Moment hierarchy for the mixed-field Ising antiferromagnet on a bond-depleted hyperkagome lattice, J = (1, 1), g = 2.5, h = 0.3

Spins 1/2 with Pauli matrices X, Y, Z sit on an infinite hyperkagome lattice with 1/4 of its bonds removed. Its 3D cell has six sites (A1 to A3, B1 to B3), and B2(−1,0,0) is B2 shifted by (−1,0,0) cells. Each cell's nine bonds form two symmetry classes:
class 1, J₁ = 1: A1–B1, A1–B2(−1,0,0), A2–B1(0,−1,0), A2–B3, A3–B2, A3–B3(1,1,1) (making chains)
class 2, J₂ = 1: A1–A2, A1–A3, A2–A3 (making triangles)
H = Σ J ZᵢZⱼ − h Σ Xᵢ − g Σ Zᵢ counts each bond once, with g = 2.5 and h = 0.3. Bound the ground-state energy per site, e.

Bounds and proved ranges are rounded outwards (lower ends down, upper ends up). Gaps and percentages come from the printed numbers.

Let z₁, z₂ be the means of ⟨ZZ⟩ over each class, x(A), x(B) those of ⟨X⟩ over each letter's sites and m(A), m(B) those of ⟨Z⟩ over each letter's sites. Then e = z₁ + 0.5 z₂ − 0.15 x(A) − 0.15 x(B) − 1.25 m(A) − 1.25 m(B). A site's X term anticommutes with its half of its bonds plus its Z term, of norm 4.5 at an A site and 3.5 at a B site. Their squares add, so e ≥ −(1/2)√(0.3² + 4.5²) − (1/2)√(0.3² + 3.5²) ≥ −4.0115.

Any state bounds e from above. These repeat a unit along the given cell vectors, perhaps with commuting or disjoint gates on top, so that interval arithmetic can evaluate them on the infinite lattice.
optimized unit | repeated by | e ≤
18 unentangled spins | (1,2,1) (1,−1,0) (0,0,1) | −1.5536
six spins with 9 commuting gates exp(−iθSᶻSᶻ), one a bond, in local axes | (1,0,0) (0,1,0) (0,0,1) | −1.5644
one 12-site cluster | (1,1,2) (1,0,0) (0,1,0) | −1.5735
one 12-site cluster joined by three 4-site gates | (1,1,0) (1,0,1) (0,1,1) | −1.5779

The matrix ⟨P†Q⟩ over any list of operators is positive semidefinite in every state. A ground state averaged over symmetries keeps its energy, so entries can be equated under translations and 6 point operations, and many vanish or coincide by spin symmetries and time reversal. Optimizing over the remaining entries, or moments, is a semidefinite program, whose dual certificate is verified in interval arithmetic. Lists are centred on A1 and B1, with 1 included, and reach is the sum of an operator's sites' distances from the centre, in bonds. For example, with A1, B1, A2, B2(−1,0,0) as sites 0 to 3, the matrix's real part includes
P \ Q | Z₀ | Z₁ | Z₂ | Z₃ | iY₀
Z₀ | 1 | z₁ | z₂ | z₁ | x(A)
Z₁ | z₁ | 1 | ⟨Z₁Z₂⟩ | ⟨Z₁Z₃⟩ | 0
Z₂ | z₂ | ⟨Z₁Z₂⟩ | 1 | ⟨Z₂Z₃⟩ | 0
Z₃ | z₁ | ⟨Z₁Z₃⟩ | ⟨Z₂Z₃⟩ | 1 | 0
iY₀ | x(A) | 0 | 0 | 0 | 1

rung | operators added (how many at each centre) | moments | e ≥ | relative gap to −1.5779 | seconds
1 | X, Y, Z to reach 1 (15+9); H's own bond strings to reach 1 (4+2) | 43 | −1.5975 | 1.2% | <0.1
2 | X, Y, Z to reach 2 (33+27); H's own bond strings to reach 2 (5+2) | 147 | −1.5891 | 0.71% | <0.1
3 | other Pauli strings on bonds to reach 2 (40+16) | 373 | −1.5795 | 0.10% | 0.1
4 | products of spins two steps apart to reach 2 (99+63) | 1264 | −1.5788 | 0.057% | 1
5 | X, Y, Z to reach 3 (63+57); H's own bond strings to reach 4 (11+10); three-spin products to reach 2 (162+27) | 4109 | −1.5785 | 0.038% | 18
Three-spin products live on connected triples.

Starting from rung 4's −1.5788, each group of operators is either dropped or extended by one shell, and the extensions' gains were used to choose rung 5:
operators | e ≥ if dropped | next reach (how many) | moments | e ≥ if extended
X, Y, Z | −1.5789 | 3 (63+57) | 2413 | −1.5786
H's own bond strings | −1.5793 | 3 (11+8) | 1426 | −1.5787
other Pauli strings on bonds | −1.5855 | 3 (88+64) | 2612 | −1.5786
products of spins two steps apart | −1.5795 | 3 (135+63) | 1566 | −1.5787
three-spin products | absent | 2 (162+27) | 1334 | −1.5787

Rung 5 raises the −4.0115 found by hand to −1.5785, with a separate certificate that isn't printed. So −1.5785 ≤ e ≤ −1.5779. Diagonalizing 12 sites with periods (1,2,1) (1,0,0) (0,0,1) gives an uncertified −1.5775, which the upper bound rules out for the infinite lattice. Minimizing and maximizing a mean under rung 4 and e ≤ −1.5779 bounds it too.
symmetry-averaged mean | rung 5, uncertified | best trial state | proved range
z₁ | 0.201 | 0.205 | 0.165 to 0.231
z₂ | −0.305 | −0.305 | −0.318 to −0.289
x(A) | 0.623 | 0.628 | not run
x(B) | 0.253 | 0.242 | not run
m(A) | 0.245 | 0.244 | not run
m(B) | 0.952 | 0.956 | 0.925 to 0.969
ZZ on A1–B3 (2 steps) | 0.246 | not run | 0.212 to 0.282
ZZ on A1–B2 (2 steps) | 0.246 | not run | 0.212 to 0.282
ZZ on A1–B3(0,1,0) (3 steps) | 0.224 | not run | 0.158 to 0.294
ZZ on A1–A2(−1,0,0) (3 steps) | 0.018 | not run | not run
ZZ on A1–B1(1,0,0) (4 steps) | 0.239 | not run | not run

At other values of g, rung 4 and a state with commuting gates, its repeating unit and angles chosen afresh for each row, give these bounds, beside some of the rung's uncertified means:
g | e ≥ | e ≤ | relative gap | m(A) | m(B) | ZZ on A1–B3
1 | −1.1959 | −1.1934 | 0.21% | −0.28 | 0.32 | 0.32
1.5 | −1.2155 | −1.2090 | 0.54% | −0.21 | 0.36 | 0.29
2 | −1.3159 | −1.2945 | 1.7% | 0.08 | 0.72 | 0.17
3 | −1.8930 | −1.8808 | 0.65% | 0.32 | 0.98 | 0.32
3.5 | −2.2294 | −2.2166 | 0.58% | 0.41 | 0.99 | 0.40
4.5 | −3.0469 | −3.0466 | 0.0098% | 0.89 | 0.99 | 0.89